Closing an energy window from both sides: three C–C π bonds and one C–H σ bond of cycloheptatriene

Cycloheptatriene (C₇H₈, SMILES C1=CC=CC=CC1, with its heavy atoms numbered from the left). Bond lengths in Å: C1–C2, C5–C6 1.34; C3–C4 1.35; C2–H9 1.08. We keep 8 electrons in 8 localized RHF/6-31G orbitals, and freeze the other 42. Filled in the mean field: 1 = σ(C2–H9), 2 = π(C3–C4), 3 = π(C1–C2), 4 = π(C5–C6). Empty: 5 = π*(C1–C2), 6 = π*(C5–C6), 7 = π*(C3–C4), 8 = σ*(C2–H9).

H = Σ h_pq E_pq + ½ Σ (pq|rs)(E_pq E_rs − δ_qr E_ps), where E_pq = a_p†a_q + b_p†b_q, and a and b annihilate up and down electrons. Our bounds are for this finite model, defined by these rounded integrals, with h_pq = h_qp, (pq|rs) = (qp|rs) = (rs|pq) and all others zero. Repulsion integrals under 15 were replaced by their mean field. All energies are in millihartree.
h11 = −2818, h22 = −2155, h33 = −2381, h44 = −1959, h55 = −2086, h66 = −1638, h77 = −1840, h88 = −1934, h12 = −24, h13 = 5, h14 = 2, h17 = 26, h18 = −247, h23 = −105, h24 = −52, h25 = 64, h26 = −10, h27 = −80, h34 = −22, h35 = 252, h36 = −22, h37 = 55, h45 = −60, h46 = −58, h47 = 7, h56 = 11, h57 = 4, h58 = 11, h67 = 76, h68 = 9, h78 = −43
(11|11) = 688, (11|22) = 218, (11|33) = 371, (11|44) = 151, (11|55) = 386, (11|66) = 151, (11|77) = 230, (11|88) = 645, (22|22) = 424, (22|33) = 230, (22|44) = 230, (22|55) = 232, (22|66) = 232, (22|77) = 440, (22|88) = 218, (33|33) = 435, (33|44) = 193, (33|55) = 449, (33|66) = 195, (33|77) = 237, (33|88) = 371, (44|44) = 435, (44|55) = 195, (44|66) = 449, (44|77) = 237, (44|88) = 152, (55|55) = 487, (55|66) = 199, (55|77) = 241, (55|88) = 388, (66|66) = 487, (66|77) = 241, (66|88) = 153, (77|77) = 479, (77|88) = 230, (88|88) = 653
(13|13) = 19, (15|15) = 23, (18|18) = 160, (27|27) = 124, (35|35) = 130, (37|37) = 15, (46|46) = 130, (47|47) = 15, (58|58) = 18
(11|17) = −26, (11|23) = 27, (11|25) = −27, (11|27) = 40, (11|35) = −107, (11|36) = 20, (11|37) = −31, (11|45) = 20, (11|57) = 36, (22|18) = 30, (22|25) = 36, (22|26) = −36, (22|35) = −29, (22|37) = 35, (22|46) = 29, (22|47) = −35, (33|18) = 75, (33|25) = −36, (33|27) = 31, (33|36) = 25, (33|37) = −38, (33|45) = 22, (44|18) = 18, (44|26) = 36, (44|27) = −31, (44|36) = −22, (44|45) = −25, (44|47) = 38, (55|18) = 86, (55|25) = −40, (55|27) = 32, (55|36) = 27, (55|37) = −41, (55|45) = 25, (66|18) = 18, (66|26) = 40, (66|27) = −32, (66|36) = −25, (66|45) = −27, (66|47) = 41, (77|18) = 34, (77|25) = 39, (77|26) = −39, (77|35) = −34, (77|37) = 39, (77|46) = 34, (77|47) = −39, (77|56) = −16, (88|17) = −24, (88|23) = 26, (88|25) = −27, (88|27) = 39, (88|35) = −106, (88|36) = 20, (88|37) = −32, (88|45) = 20, (88|57) = 36
(13|15) = −20, (13|58) = −15, (15|38) = −15, (15|58) = 18, (18|35) = −37, (23|27) = 25, (23|35) = −25, (24|27) = −25, (24|46) = 25, (27|57) = 28, (27|67) = −28, (35|56) = 17, (35|57) = −27, (46|56) = −17, (46|67) = 27

We want a narrow window on the energy E of the lowest singlet. Is the lower bound or the trial state more at fault? The variational 2-RDM (two-electron reduced density matrix) lower bound, or bootstrap, is a semidefinite program. Its unknowns are the one- and two-body moments (expectation values), and it minimizes ⟨H⟩ under conditions that the true state meets. The moments that it finds, the minimizer, need not be those of any state. They can be taken real, and averaged over spin rotations. We start with the sum rules ⟨N⟩ = 8, ⟨E_pq N⟩ = 8⟨E_pq⟩ and ⟨S²⟩ = 0, and with ⟨O†O⟩ ≥ 0 for every O that removes two electrons (the P condition), adds two (Q) or moves one (G). At each step we try further conditions, going on to larger ones, up to a limit, if none gains much. We shortlist them by their results, and from that list keep the cheapest that gains at least half as much as the best. We then try some larger trial states, and take the smallest that would gain more than that condition did. As if full CI were out of reach, we allow at most 1499 coefficients.

For orbital 1, say, α1 = a1†a1, β1 = b1†b1, α1′ = 1 − α1, n1 = E11, m1 = 2 − n1, S1 is its spin, and z1, s1 and d1 project on zero, single and double occupation. A configuration lists the number of electrons in each orbital. The upper bound comes from a cheap configuration-interaction (CI) trial state, here CI in the configurations 22220000, 22022000, 22200200, 20220020, 02220002, 12121001, 02222000, 22200020 and 22020020, at −11188.492. Its main configurations, with their weights rounded down, are 22220000 92.0%, 22200200 2.5%, 22022000 2.4%, 20220020 2.1%, 02220002 0.67%, 12121001 0.15%. We start from the minimizer's likeliest configuration, and add others, now and later, in order of their gains in perturbation theory. Numbers are computed in floating point unless they are called proved. Proved bounds are rounded outwards. Unproved energies and gains can be off by 1 in their last digit, as we round them so that they add up. Working uses the printed numbers, an expectation value given without working uses the unrounded moments, and a 0 may be a small number rounded.

Step 1. P, Q and G give −11205.784, which leaves a gap of 17.292. We show a few of the moments, rounded, in units of 10⁻⁴. We mostly pick ones that differ a lot from the trial state's, or that a test below depends on.
moment | meaning | trial state | minimizer
z1 | σ(C2–H9) empty | 69 | 102
m1n5 | holes in σ(C2–H9) times electrons in π*(C1–C2) | 21 | 127
m1n8 | holes in σ(C2–H9) times electrons in σ*(C2–H9) | 287 | 402
m3n6 | holes in π(C1–C2) times electrons in π*(C5–C6) | 0 | 759
n5n6 | electrons in π*(C1–C2) times electrons in π*(C5–C6) | 0 | 757
E72² | a pair from π(C3–C4) to π*(C3–C4) | −2826 | −3662
E31E85 | electrons from σ(C2–H9) to π(C1–C2) and from π*(C1–C2) to σ*(C2–H9) | 186 | 329
Against the trial state, the minimizer changes the terms of H that move no electrons by +47.28. Among the others, it saves most on moving a pair from π(C3–C4) to π*(C3–C4) (−10.37), then a pair from π(C1–C2) to π*(C1–C2) (−9.50), then a pair from π(C5–C6) to π*(C5–C6) (−9.01).
With K = n5 + n6 + n7 + n8 electrons excited, ⟨K(K − 1)⟩/⟨K⟩ would be 1 for double excitations alone. It is 1.00 in the trial state and 2.37 in the minimizer, whose excitations come in larger bunches.

Erdahl's T1 condition is ⟨O†O + OO†⟩ ≥ 0 for any sum O of products of three annihilators. The three-body terms cancel. T2 is like T1, but for products of a creator followed by two annihilators. The negative eigenvalues of the whole T1 matrix, over spin orbitals, add up to −4697 in those units, with most weight on products of the orbitals 235 (8%), 246 (7%), 467 (7%) and 357 (6%). Those of T2 add up to −21647, led by 2†46 (2%), 5†35 (2%), 2†35 (2%) and 7†35 (2%).

To find the numbered tests, we scan thousands of simple inequalities at the minimizer, and pick a few that it breaks, favouring short ones with a large estimated gain.

(1) This tests the amplitude for moving two electrons from σ(C2–H9) and π*(C1–C2) to π(C1–C2) and σ*(C2–H9) with the T2 operators u = b1†a1b3, v = a8†a1a5 and w = b8†a1b5, writing (u,v) for ⟨u†v + vu†⟩.
(u,u) = ⟨α1β1′β3 + α1′β1β3′⟩ = ⟨½ m1 − z1 − ⅔ S1·S3⟩ = ½(208) − 102 − ⅔(−4) ≈ 4.7
(v,v) = ⟨α1α5α8′ + α1′α5′α8⟩ = ⟨½ n5 − ¼ m1n5 + ¼ m1n8 − ¼ n5n8 + ⅓ S1·S5 − ⅓ S1·S8 − ⅓ S5·S8⟩ = ½(852) − ¼(127) + ¼(402) − ¼(128) + ⅓(4) − ⅓(−2) − ⅓(−6) ≈ 467
(w,w) = ⟨α1β5β8′ + α1′β5′β8⟩ = ⟨½ n5 − ¼ m1n5 + ¼ m1n8 − ¼ n5n8 − ⅓ S1·S5 + ⅓ S1·S8 − ⅓ S5·S8⟩ = ½(852) − ¼(127) + ¼(402) − ¼(128) − ⅓(4) + ⅓(−2) − ⅓(−6) ≈ 463
(u,v) = ⟨a8†b3†b1a5⟩ = ⟨⅓ E31E85 + ⅙ E81E35⟩ = ⅓(329) + ⅙(−174) ≈ 81
(u,w) = ⟨b3†b8†b5b1⟩ = ⟨⅙ E31E85 − ⅙ E81E35⟩ = ⅙(329) − ⅙(−174) ≈ 84
(v,w) = ⟨a5†b8†b5a8⟩ = ⟨−⅔ S5·S8⟩ = −⅔(−6) = 4
For O = 6u − v − w, (O,O) = 36(4.7) + 467 + 463 − 12(81) − 12(84) + 2(4) ≈ −873, which is impossible. The trial state gives 95.

(2) This tests the amplitude for moving two electrons from σ(C2–H9) and π*(C1–C2) to π(C1–C2) and σ*(C2–H9) with the T1 operators u = a1a5b8, v = a1b5a8 and w = a3a8b8.
(u,u) = ⟨α1α5β8 + α1′α5′β8′⟩ = ⟨½ m1 − ¼ m1n5 − ¼ m1n8 + ¼ n5n8 + ⅓ S1·S5 − ⅓ S1·S8 − ⅓ S5·S8⟩ = ½(208) − ¼(127) − ¼(402) + ¼(128) + ⅓(4) − ⅓(−2) − ⅓(−6) = 7.75
(v,v) = ⟨α1β5α8 + α1′β5′α8′⟩ = ⟨½ m1 − ¼ m1n5 − ¼ m1n8 + ¼ n5n8 − ⅓ S1·S5 + ⅓ S1·S8 − ⅓ S5·S8⟩ = ½(208) − ¼(127) − ¼(402) + ¼(128) − ⅓(4) + ⅓(−2) − ⅓(−6) = 3.75
(w,w) = ⟨α3α8β8 + α3′α8′β8′⟩ = ⟨½ m3 + d8 − ½ m3n8⟩ = ½(848) + 99 − ½(130) = 458
(u,v) = ⟨−a5†b8†b5a8⟩ = ⟨⅔ S5·S8⟩ = ⅔(−6) = −4
(u,w) = ⟨a3†a8†a5a1⟩ = ⟨⅙ E31E85 − ⅙ E81E35⟩ = ⅙(329) − ⅙(−174) ≈ 84
(v,w) = ⟨−a3†b8†b5a1⟩ = ⟨−⅓ E31E85 − ⅙ E81E35⟩ = −⅓(329) − ⅙(−174) ≈ −81
For O = 3u − 3v − w, (O,O) = 9(7.75) + 9(3.75) + 458 − 18(−4) − 6(84) + 6(−81) = −356.5, which is impossible. The trial state gives 29.

T2′ extends T2 by letting each of its two squares add its own single annihilators, on any of the same orbitals, to O. Braces limit O to some orbitals. Three sets in braces give the orbitals for each of O's three factors. We can ask that a few orbitals have a positive reduced density matrix, with only the electron numbers and spins that the other orbitals can complete. Its higher moments are new unknowns, shared with any other condition on those orbitals.
A condition's cost is its number of Lagrange multipliers: one for an equation or inequality, and r(r + 1)/2 for each spin block with r rows, which makes 6304 for P, Q and G. Its least eigenvalue is that of its matrix at the current minimizer, in the moments' units, with a row for each distinct product of operators. Its gain is the rise in the bound when we add it and solve again. A density matrix has a row for each allowed state. Higher moments are chosen to make the least eigenvalue as large as possible, even where kept conditions share them.
To search for good orbitals for a type of condition, we estimate the gains of many choices, solve with up to three of the most promising, and list the best. Other candidates may just take the orbitals of a numbered test. In all we solve with 12 conditions, and list 8.
condition | cost | least eigenvalue | gain
(1) with any coefficients | 6 | −22 | 0.520
(2) with any coefficients | 6 | −18 | 0.179
T1 on {8}{1,3}{5,8} | 24 | −19 | 0.192
T2 on {1,8}†{1}{3,5} | 46 | −33 | 0.590
density matrix of {5,6,7} | 105 | −11 | 0.694
T2′ on {5,6}†{2}{5,6,7} | 231 | −111 | 0.442
T2 on {5,6,7} | 423 | −125 | 0.641
T1 on {1,2,3,5,8} | 875 | −34 | 1.455
We keep T1 on {1,2,3,5,8}, and the gap falls to 15.837.

We can also lower the upper bound. The trial state has 10 coefficients, one for each spin-adapted configuration, and we try some with more.
trial state | coefficients | fall in energy
the same CI with 22002200 and 20200220 added | 12 | 2.152
the same CI with 22002200, 20200220, 20022020 and 02022002 added | 14 | 3.790
CISD (up to two electrons moved from 22220000) | 153 | 3.550
CISDT (up to three electrons moved from 22220000) | 569 | 4.253
We move to the same CI with 22002200 and 20200220 added, at −11190.644, and the gap falls to 13.685.

Step 2.
moment | meaning | trial state | minimizer
z1 | σ(C2–H9) empty | 68 | 89
m3n6 | holes in π(C1–C2) times electrons in π*(C5–C6) | 32 | 802
n5n6 | electrons in π*(C1–C2) times electrons in π*(C5–C6) | 32 | 789
S1·S3 | spin correlation of σ(C2–H9) and π(C1–C2) | −11 | −18
E72² | a pair from π(C3–C4) to π*(C3–C4) | −2964 | −3667
⟨K(K − 1)⟩/⟨K⟩ is 2.39, against 1.07 in the trial state.

The negative eigenvalues of T1 add up to −4583, led by 246 (8%), 235 (7%), 357 (6%) and 467 (6%). Those of T2 add up to −20913, led by 7†46 (2%), 2†35 (2%), 7†35 (2%) and 5†35 (2%).

(3) The spin of π(C1–C2) can couple to σ(C2–H9) only while that holds one electron, and S1·S3 is −¾ in a singlet and ¼ in a triplet. So S1·S3 ≥ −¾ s1.
⟨¾ s1 + S1·S3⟩ = ¾(16) + (−18) = −6, which is impossible. The trial state gives 0.7.

(4) The spin of σ(C2–H9) can't pair fully with π(C1–C2) and σ*(C2–H9) at once. They have spin j ≤ 1, and its product with a spin ½ is at least −(j + 1)/2. So S1·(S3 + S8) ≥ −s1.
⟨s1 + S1·S3 + S1·S8⟩ = 16 + (−18) + (−5) = −7, which is impossible. The trial state gives 1.4.

Doublet or quartet limits O to that spin.
We solve with 11 conditions, and list 7.
condition | cost | least eigenvalue | gain
density matrix of {1,3} | 15 | −1.1 | 0.072
density matrix of {1,3,8} | 105 | −0.58 | 0.191
density matrix of {5,6,7} | 105 | −11 | 0.710
T1 on {2,4,6,7} | 220 | −49 | 0.763
density matrix of {2,4,6,7} | 945 | −2.0 | 1.761
T2 on {3,4,5,6,7}†{6}{2,3,4,7} | 1030 | −71 | 1.113
doublet T1 on {2,3,4}{3,6,7}{2,3,5,6} | 1128 | −75 | 1.772
We keep the density matrix of {2,4,6,7}, and the gap falls to 11.924.

trial state | coefficients | fall in energy
the same CI with 20022020, 02022002, 02200202 and 00220022 added | 16 | 2.665
CI with a fixed number of electrons in each group of orbitals (2 in {1,8}, 2 in {2,7}, 2 in {3,5}, 2 in {4,6}) | 150 | 2.501
CISD (up to two electrons moved from 22220000) | 153 | 1.398
multireference CISD (up to two electrons moved from 22220000 or 22200200) | 261 | 4.965
We move to the same CI with 20022020, 02022002, 02200202 and 00220022 added, at −11193.309, and the gap falls to 9.259.

Step 3.
moment | meaning | trial state | minimizer
z1 | σ(C2–H9) empty | 79 | 87
m1n7 | holes in σ(C2–H9) times electrons in π*(C3–C4) | 8 | 177
m3n6 | holes in π(C1–C2) times electrons in π*(C5–C6) | 33 | 792
n5n6 | electrons in π*(C1–C2) times electrons in π*(C5–C6) | 33 | 754
E72² | a pair from π(C3–C4) to π*(C3–C4) | −3182 | −3625
Against the trial state, the minimizer changes the terms of H that move no electrons by +28.09. Among the others, it saves most on moving a pair from π(C3–C4) to π*(C3–C4) (−5.49), then a pair from π(C1–C2) to π*(C1–C2) (−3.59), then a pair from π(C5–C6) to π*(C5–C6) (−3.48).
⟨K(K − 1)⟩/⟨K⟩ is 2.15, against 1.12 in the trial state.

The negative eigenvalues of T1 add up to −3052, led by 235 (6%), 246 (6%), 467 (6%) and 357 (6%). Those of T2 add up to −13939, led by 5†35 (3%), 7†35 (2%), 3†35 (2%) and 6†46 (2%).

(5) W = S1·S3 − S1·S5 vanishes unless σ(C2–H9) has an unpaired electron. If only orbital 3 has one too, W ≥ −¾, and if only 5 has, W ≥ −¼. If both have, W is 0 in the quartet and ±½√3 in the doublets. So, rounding down, W ≥ −⅞ s1.
⟨⅞ s1 + S1·S3 − S1·S5⟩ = ⅞(19) + (−18) − 5 ≈ −6.4, which is impossible. The trial state gives 0.2.

(6) This tests the amplitude for moving an electron from π*(C1–C2) to π*(C3–C4) with the T1 operators u = a1b7a8, v = a1b1a8 and w = a1b5a8.
(u,u) = ⟨α1β7α8 + α1′β7′α8′⟩ = ⟨½ m1 − ¼ m1n7 − ¼ m1n8 + ¼ n7n8 − ⅓ S1·S7 + ⅓ S1·S8 − ⅓ S7·S8⟩ = ½(194) − ¼(177) − ¼(351) + ¼(148) − ⅓(0) + ⅓(−5) − ⅓(−4) ≈ 1.7
(v,v) = ⟨α1β1α8 + α1′β1′α8′⟩ = ⟨½ n8 + z1 − ½ m1n8⟩ = ½(188) + 87 − ½(351) = 5.5
(w,w) = ⟨α1β5α8 + α1′β5′α8′⟩ = ⟨½ m1 − ¼ m1n5 − ¼ m1n8 + ¼ n5n8 − ⅓ S1·S5 + ⅓ S1·S8 − ⅓ S5·S8⟩ = ½(194) − ¼(85) − ¼(351) + ¼(88) − ⅓(5) + ⅓(−5) − ⅓(−15) ≈ 11.7
(u,v) = ⟨−b7†b1α1′ + b7†b1α8⟩ = ⟨−½ E71m1 + ⅓ E71n8 + ⅙ E81E78⟩ = −½(−13) + ⅓(8) + ⅙(−1) = 9
(u,w) = ⟨−b7†b5α1′ + b7†b5α8⟩ = ⟨−⅓ E75m1 + ⅓ E75n8 + ⅙ E71E15 + ⅙ E85E78⟩ = −⅓(32) + ⅓(3) + ⅙(13) + ⅙(−37) ≈ −13.7
(v,w) = ⟨−b5†b1α1′ + b5†b1α8⟩ = ⟨−½ E51m1 + ⅓ E51n8 + ⅙ E81E58⟩ = −½(0) + ⅓(−1) + ⅙(0) ≈ −0.3
For O = 2u − v + w, (O,O) = 4(1.7) + 5.5 + 11.7 − 4(9) + 4(−13.7) − 2(−0.3) ≈ −66, which is impossible. The trial state gives 23.6.

We solve with 13 conditions, and list 9.
condition | cost | least eigenvalue | gain
(6) with any coefficients | 6 | −11 | 0.065
density matrix of {3,5,7} | 105 | −3.1 | 0.373
density matrix of {1,3,5} | 105 | −0.25 | 0.046
(5) for every choice of orbitals | 336 | – | 0.036
density matrix of {1,5,7,8} | 945 | −0.55 | 0.579
doublet T1 on {2,3,4}{3,6,7}{2,3,5,6} | 1128 | −49 | 0.800
T2 on {5,6,7}†{2,5}{2,3,6,7} | 1266 | −62 | 0.382
doublet T1 on {2,4,5}{3,5,7}{2,3,5,6,7} | 1275 | −61 | 1.157
T2′ on {3,4,5,6,7}†{3,5}{3,5,7} | 1395 | −51 | 0.434
We keep the density matrix of {1,5,7,8}, and the gap falls to 8.680.

trial state | coefficients | fall in energy
the same CI with 22200110 and 22021010 added | 18 | 0.862
the same CI with 22200110, 22021010, 21220100 and 21221000 added | 20 | 1.600
CI with no singly occupied orbital (DOCI) | 70 | −1.931
multireference CISD (up to two electrons moved from 22220000 or 22200200) | 261 | 2.300
We move to the same CI with 22200110 and 22021010 added, at −11194.171, and the gap falls to 7.818.

Step 4.
moment | meaning | trial state | minimizer
m3m4 | holes in π(C1–C2) times holes in π(C5–C6) | 34 | 734
m3n6 | holes in π(C1–C2) times electrons in π*(C5–C6) | 34 | 769
m3n7 | holes in π(C1–C2) times electrons in π*(C3–C4) | 44 | 441
E53² | a pair from π(C1–C2) to π*(C1–C2) | −3435 | −3649
E72² | a pair from π(C3–C4) to π*(C3–C4) | −3175 | −3618
⟨K(K − 1)⟩/⟨K⟩ is 2.08, against 1.12 in the trial state.

The negative eigenvalues of T1 add up to −2643, led by 357 (8%), 246 (6%), 356 (6%) and 467 (6%). Those of T2 add up to −12423, led by 5†35 (3%), 3†35 (3%), 6†46 (2%) and 2†35 (2%).

(7) This tests the amplitude for moving an electron from π*(C1–C2) to π*(C5–C6) with the T1 operators u = a3a5a7, v = a3a5a6 and w = a3a6a7.
(u,u) = ⟨α3α5α7 + α3′α5′α7′⟩ = ⟨½ m3 − ¼ m3n5 − ¼ m3n7 + ¼ n5n7 + ⅓ S3·S5 + ⅓ S3·S7 + ⅓ S5·S7⟩ = 7
(v,v) = ⟨α3α5α6 + α3′α5′α6′⟩ = ⟨½ m3 − ¼ m3n5 − ¼ m3n6 + ¼ n5n6 + ⅓ S3·S5 + ⅓ S3·S6 + ⅓ S5·S6⟩ = 15
(w,w) = ⟨α3α6α7 + α3′α6′α7′⟩ = ⟨½ m3 − ¼ m3n6 − ¼ m3n7 + ¼ n6n7 + ⅓ S3·S6 + ⅓ S3·S7 + ⅓ S6·S7⟩ = 114
(u,v) = ⟨−a7†a6α3′ + a7†a6α5⟩ = ⟨−⅙ E76m3 + ⅙ E76n5 − ⅙ E73E36 − ⅙ E56E75⟩ = 23
(u,w) = ⟨−a6†a5α3′ + a6†a5α7⟩ = ⟨−⅙ E65m3 + ⅙ E65n7 − ⅙ E63E35 − ⅙ E75E67⟩ = 50
(v,w) = ⟨a7†a5α3′ − a7†a5α6⟩ = ⟨⅙ E75m3 − ⅙ E75n6 + ⅙ E73E35 + ⅙ E65E76⟩ = −30
For O = 3u − 2v − w, (O,O) = 9(7) + 4(15) + 114 − 12(23) − 6(50) + 4(−30) = −459, which is impossible. The trial state gives 246.

We solve with 10 conditions, and list 6.
condition | cost | least eigenvalue | gain
T1 on {3,5,6,7} | 220 | −34 | 0.242
T2′ on {4,5,7}†{4,6}{5,6} | 480 | −53 | 0.148
density matrix of {2,3,5,7} | 945 | −1.6 | 1.088
doublet T1 on {2,4,5}{3,5,7}{2,3,5,6,7} | 1275 | −63 | 1.108
doublet T1 on {3,6,7}{2,3,5,6}{2,4,5,6,7} | 1711 | −64 | 1.452
T2 on {2,3,5,6,7}†{5,6}{3,4,6} | 1865 | −50 | 0.335
We keep the density matrix of {2,3,5,7}, and the gap falls to 6.730.

trial state | coefficients | fall in energy
the same CI with 21220100, 21221000, 20221010 and 20220110 added | 22 | 1.371
the same CI with 21220100, 21221000, 20221010, 20220110, 22210010, 22120010, 21210200 and 21122000 added | 26 | 2.115
multireference CISD (up to two electrons moved from 22220000 or 22200200) | 261 | 1.438
CI with at most two singly occupied orbitals | 630 | 2.345
We move to the same CI with 21220100, 21221000, 20221010 and 20220110 added, at −11195.542, and the gap falls to 5.359.

We stop here, as the program now has too many unknowns.

These four additions cost 3710. Leaving out each addition in turn would lose 0.736, 1.249, 0.539 and 1.088. For comparison, with the last trial state, P, Q and G would leave 4.344 with all of T1 at a cost of 15792, or 3.522 with all of T2′ at a cost of 164856.

For the conditions that we kept, the Lagrange multipliers write H as a constant plus terms with nonnegative expectation values (a sum-of-squares certificate, too long to print). Rounding them and the trial state, checking in exact arithmetic and rounding the result outwards proves −11200.902 ≤ E ≤ −11195.542.
Evaluating the certificate in the trial state shows where the remaining gap is, rounded so as to add up: 0.534 in P, 0.355 in Q, 2.890 in G, 0.150 in T1 on {1,2,3,5,8}, 0.613 in the density matrix of {2,4,6,7}, 0.151 in the density matrix of {1,5,7,8} and 0.666 in the density matrix of {2,3,5,7}. Full CI, which is affordable here, gives −11198.966, so 3.424 of the gap is the trial state's own error.